Frustrated array of π junctions on the kagome lattice: moment bootstrap

On the infinite kagome lattice (corner-sharing triangles), each site has a phase θ and an integer charge n = −i∂/∂θ. A site has 4 neighbours. With θ_ij = θ_i − θ_j,
H = ½ Σ n_i² + 0.2 Σ_⟨ij⟩ cos θ_ij.
Bound the ground-state energy per site, e.

Bounds and proved ranges are rounded outwards (lower ends down, upper ends up). Gaps come from the rounded bounds.

A first lower bound is an uncertainty relation. Let C + iS = −0.2 Σ_j exp i(θ − θ_j) around a site, so that C² + S² ≤ 0.64. For A = n − i(0.6)S, A†A ≥ 0 reads n² ≥ 0.6C − 0.36S². A site's energy is at least ½n² − ½C ≥ 0.18C² − 0.2C − 0.1152, so e ≥ −0.171.

Trial states give the upper bounds 0 from mean-field theory, which has n = 0; −0.0162 from a product of clusters of 3 sites.

The bootstrap works with the moments of a large periodic lattice's ground state, which stays a ground state when averaged over the space group, complex conjugation, the global phase and (θ, n) → (−θ, −n). Let 1 be a neighbour of site 0, with a prime for another such neighbour, and average over the choices. Products are Weyl-ordered. Then
e = ½⟨n²⟩ + 0.4⟨cos(θ₀ − θ₁)⟩.
Minimizing this under constraints that the ground state obeys gives a lower bound. For any operators O, the matrix ⟨O†O′⟩ is positive (positivity), and ⟨[H, O]⟩ = 0 (stationarity). As no O can lower the energy, the matrix G(O, O′) = ½⟨O†[H, O′] + O′†[H, O]⟩ is positive too (stability). For example,
⟨[H, n₀ exp i(θ₀ − θ₁)]⟩ = 0.1 + 0.3⟨cos(θ₁ − θ₁′)⟩ − ⟨n₀n₁ cos(θ₀ − θ₁)⟩ + ⟨n₀² cos(θ₀ − θ₁)⟩ − 0.1⟨cos(2θ₀ − 2θ₁)⟩ − 0.3⟨cos(2θ₀ − θ₁ − θ₁′)⟩ = 0
G(n, n) = −0.4⟨cos(θ₀ − θ₁)⟩
G(exp(iθ), exp(iθ)) = 1/2
G(n exp(iθ), n exp(iθ)) = 1/8 + (3/2)⟨n²⟩ − 0.4⟨cos(θ₀ − θ₁)⟩
G(exp(iθ), n exp(iθ)) = 1/4 + ⟨n²⟩

The first rung is positivity for the operators 1, n₀, and n_j and exp ±iθ_0j for the 4 neighbours j of site 0. Later rungs add stationarity and stability, which grow with the moments in use, and these groups of operators (not counting any that the first rung has):
phases (27 operators): exp iθ within three steps
far (28 operators): n and exp iθ_ij on bonds with an end within one step
two-step (28 operators): exp iθ_ik for two-step paths ijk that contain site 0
doubles (44 operators): exp 2iθ_ij on bonds at site 0, and exp ±i(θ_ji + θ_jk) for paths ijk that contain site 0
kicks (26 operators): exp iθ_i times 1, n_i, n_j or exp iθ_ij on the same bonds
currents (16 operators): n_i exp ±iθ_ij there
Each dual certificate is checked in interval arithmetic. Its residual is controlled by a priori bounds from ⟨n²⟩ ≤ 0.81, which holds because e is at most the energy of n = 0.

Each row keeps the earlier constraints. Where there was a choice, the first column shows the gap that each candidate would leave, and the best was taken. Gaps to −0.0162 are relative to the best trial state's gain over the state n = 0, which is 0.0162.
gap if added | added | moments | largest matrix | e ≥ | gap | seconds (other candidates excluded)
– | first rung | 11 | 14 | −0.0706 | 336% | 0.02
phases 336%, far 314%, two-step 257%, doubles 211%, kicks 173%, currents 174%, stationarity 336%, stability 336% | kicks | 33 | 26 | −0.0442 | 173% | 0.03
phases 171%, far 173%, two-step 173%, doubles 166%, currents 173%, stationarity 168%, stability 172% | doubles | 128 | 58 | −0.0431 | 166% | 0.09
phases 164%, far 160%, two-step 151%, currents 140%, stationarity 162%, stability 166% | currents | 139 | 74 | −0.0389 | 140% | 0.1
phases 135%, far 135%, two-step 124%, stationarity 140%, stability 136% | two-step | 248 | 102 | −0.0363 | 124% | 0.3
phases 123%, far 123%, stationarity 123%, stability 123% | far | 333 | 126 | −0.0361 | 123% | 0.4
phases 123%, stationarity 122%, stability 122% | stationarity | 333 | 126 | −0.0360 | 122% | 0.5
phases 122%, stability 121% | stability | 630 | 126 | −0.0358 | 121% | 2
– | phases | 767 | 126 | −0.0356 | 120% | 2
The last rung has 77 stationarity equations. Its gap is 136% without currents, 128% without doubles, 125% without two-step, 122% without stability, 122% without stationarity, 121% without phases, 121% without kicks and still 120% without far.

Some optimal moments of the first and last rungs follow. They are uncertified, and quantities at an optimum use their unrounded values. Extremizing a moment on the last rung, with the energy held below the best trial state's, proves a range for it. A dash marks a first-rung moment that isn't in e.
moment | first rung | last rung | proved range
⟨n²⟩ | 0.07 | 0.07 | 0.03 to 0.15
⟨cos(θ₀ − θ₁)⟩ | −0.27 | −0.17 | −0.23 to −0.10
⟨n₀n₁⟩ | – | −0.016 | −0.047 to 0.025
⟨cos(2θ₀ − 2θ₁)⟩ | – | 0.002 | −0.05 to 0.07
At the last optimum, G(exp(iθ), n exp(iθ))² ≤ G(exp(iθ), exp(iθ)) G(n exp(iθ), n exp(iθ)) reads 0.316² ≤ 0.500 × 0.293. In all, −0.0356 ≤ e ≤ −0.0162. Fitted to the last rung's moments, the operator A ≈ n₀ + 0.19i Σ_j sin θ_0j + 0.004i Σ_j sin 2θ_0j has ⟨A†A⟩ = 0.0015 before rounding, against 0.066 for its first term alone, so its square is a nearly tight constraint.

With kicks, doubles, currents, two-step and far added, at other Josephson couplings:
factor | e ≥ | trial state's e | ⟨n²⟩
1/4 | −0.0025 | −0.0011 | 0.0003 to 0.014
1/2 | −0.0095 | −0.0045 | 0.001 to 0.054
2 | −0.123 | −0.056 | 0.01 to 0.46
4 | −0.353 | −0.255 | 0.07 to 0.76